Testing a trial state with one node for a well between two plateaus

(a) A particle on the line has H = −d²/dx² + V with V = −(1/4) tanh³x + 4 tanh²x (ħ²/2m = 1). E₀ < E₁ < … are its levels. Put t = tanh x ∈ (−1, 1), so that t′ = 1 − t² and V = 4t² − t³/4, which tends to 17/4 on the left and 15/4 on the right. The state ψ = (1/5 + t)φ with φ = sech²x has as many nodes as the eigenfunction of E₁, and mean energy C. Prove or refute the claim E₁ ≤ C.
(b) A particle on the line has H = −d²/dx² + V with V = −(1/4) tanh³x + 20 tanh²x (ħ²/2m = 1). Put t = tanh x ∈ (−1, 1), so that t′ = 1 − t² and V = 20t² − t³/4, which tends to 81/4 on the left and 79/4 on the right. The state ψ = (1/6 + t)φ with φ = sech⁴x has as many nodes as the eigenfunction of E₁, and mean energy C. The rest is as in (a).

Bounds are rounded outwards (lower ones down, upper ones up), and C is rounded towards E₁. Gaps and percentages come from the rounded numbers as printed.

(a) The variational principle covers the trial state only if it is orthogonal to the exact lowest state. Here ψ′/φ = −3t² − 2t/5 + 1. Averaging over the normalized φ², (n + 4)⟨tⁿ⁺¹⟩ = n⟨tⁿ⁻¹⟩, so ⟨t⟩ = 0, ⟨t²⟩ = 1/5, ⟨t³⟩ = 0, ⟨t⁴⟩ = 3/35 and ⟨t⁵⟩ = 0. Then
  norm = ⟨t² + 2t/5 + 1/25⟩ = 1/5 + 1/25 = 6/25
  kinetic = ⟨9t⁴ + 12t³/5 − 146t²/25 − 4t/5 + 1⟩ = 27/35 − 146/125 + 1 = 528/875
  potential = ⟨−t⁵/4 + 39t⁴/10 + 159t³/100 + 4t²/25⟩ = 117/350 + 4/125 = 641/1750
so C = (528/875 + 641/1750)/(6/25) = 1697/420 > 4.0404.

Let ξ = P exp(−∫W dx) have one node. States that vanish at ξ's node form a subspace of codimension one, on which Barta's argument works on each side, so E₁ ≥ inf U with U = Hξ/ξ = V + W′ − W² + (2WP′ − P″)/P. W is chosen to cancel the pole, and primes mean d/dx. Take P = t − 1/8 and W = 3t/5 − 1/5. Then
  2WP′ − P″ = −16t³/5 + 2t²/5 + 16t/5 − 2/5 = (16/5 − 16t²/5)(t − 1/8)
  V + W′ − W² = −t³/4 + 76t²/25 + 6t/25 + 14/25
  U = −t³/4 − 4t²/25 + 6t/25 + 94/25
  U − 359/100 = −t³/4 − 4t²/25 + 6t/25 + 17/100 = (1 − t)[(1/4)(t + 41/50)² + 19/10000] ≥ 0
so E₁ ≥ 359/100 = 3.59.

A second Ritz value is always an upper bound. Take φ = e^(x/5) (sech x)^(3/5) and the orthogonal χ = (t − 1/3)φ. Matrix elements are taken as (g, Hh) = ∫(g′h′ + Vgh). Averaging over the normalized φ², (n + 6/5)⟨tⁿ⁺¹⟩ = n⟨tⁿ⁻¹⟩ + (2/5)⟨tⁿ⟩, so ⟨t⟩ = 1/3, ⟨t²⟩ = 17/33, ⟨t³⟩ = 3/11, ⟨t⁴⟩ = 13/33 and ⟨t⁵⟩ = 103/429. Then
  (φ, Hφ) = ⟨−t³/4 + 109t²/25 − 6t/25 + 1/25⟩ = −3/44 + 1853/825 − 2/25 + 1/25 = 1411/660
  (φ, Hχ) = ⟨−t⁴/4 + 1513t³/300 − 142t²/75 − 12t/25 + 14/75⟩ = −13/132 + 1513/1100 − 2414/2475 − 4/25 + 14/75 = 65/198
  (χ, Hχ) = ⟨−t⁵/4 + 1009t⁴/150 − 3577t³/900 − 536t²/225 + 56t/75 + 196/225⟩ = −103/1716 + 13117/4950 − 3577/3300 − 9112/7425 + 56/225 + 196/225 = 10801/7722
  ‖χ‖² = ⟨t² − 2t/3 + 1/9⟩ = 17/33 − 2/9 + 1/9 = 40/99
The Ritz values solve (E − 1411/660)(E − 10801/3120) = 845/3168, so E₀ ≤ 64061/22880 − √((45439/68640)² + 845/3168) < 1.9603 and E₁ ≤ 64061/22880 + √((45439/68640)² + 845/3168) < 3.6395. That is less than C, so the claim is true here.

So 3.5900 ≤ E₁ ≤ 3.6395, a gap of 2.4% of the spacing E₁ − E₀ (2.08). Numerically (uncertified) E₁ ≈ 3.63731. On the same scale the lower bound misses it by 2.3%, and the upper by 0.11%.

(b) Here ψ′/φ = −5t² − 2t/3 + 1. Averaging over the normalized φ², (n + 8)⟨tⁿ⁺¹⟩ = n⟨tⁿ⁻¹⟩, so ⟨t⟩ = 0, ⟨t²⟩ = 1/9, ⟨t³⟩ = 0, ⟨t⁴⟩ = 1/33 and ⟨t⁵⟩ = 0. Then
  norm = ⟨t² + t/3 + 1/36⟩ = 1/9 + 1/36 = 5/36
  kinetic = ⟨25t⁴ + 20t³/3 − 86t²/9 − 4t/3 + 1⟩ = 25/33 − 86/81 + 1 = 620/891
  potential = ⟨−t⁵/4 + 239t⁴/12 + 959t³/144 + 5t²/9⟩ = 239/396 + 5/81 = 2371/3564
so C = (620/891 + 2371/3564)/(5/36) = 49/5 = 9.8.

Take P = t − 1/125 and W = 3t − 4/125. Then
  2WP′ − P″ = −8t³ + 8t²/125 + 8t − 8/125 = (8 − 8t²)(t − 1/125)
  V + W′ − W² = −t³/4 + 8t² + 24t/125 + 46859/15625
  U = −t³/4 + 24t/125 + 171859/15625
  U − 437/40 = −t³/4 + 24t/125 + 9247/125000 = (1/4)(t + 1/2)²(1 − t) + (9t/2000 + 2869/250000) ≥ 0
so E₁ ≥ 437/40 = 10.925. That exceeds C, so the claim is false.

Take φ = sech³x and the orthogonal χ = tφ. Averaging over the normalized φ², (n + 6)⟨tⁿ⁺¹⟩ = n⟨tⁿ⁻¹⟩, so ⟨t⟩ = 0, ⟨t²⟩ = 1/7, ⟨t³⟩ = 0, ⟨t⁴⟩ = 1/21 and ⟨t⁵⟩ = 0. Then
  (φ, Hφ) = ⟨−t³/4 + 29t²⟩ = 29/7
  (φ, Hχ) = ⟨−t⁴/4 + 32t³ − 3t⟩ = −1/84
  (χ, Hχ) = ⟨−t⁵/4 + 36t⁴ − 8t² + 1⟩ = 12/7 − 8/7 + 1 = 11/7
  ‖χ‖² = ⟨t²⟩ = 1/7
The Ritz values solve (E − 29/7)(E − 11) = 1/1008, so E₀ ≤ 53/7 − √((24/7)² + 1/1008) = 53/7 − √82951/84 < 4.1428 and E₁ ≤ 53/7 + √((24/7)² + 1/1008) = 53/7 + √82951/84 < 11.0002.

So 10.9250 ≤ E₁ ≤ 11.0002, a gap of 1.1% of the spacing E₁ − E₀ (7.00). Numerically (uncertified) E₁ ≈ 10.99921. On the same scale the lower bound misses it by 1.1%, and the upper by 0.014%.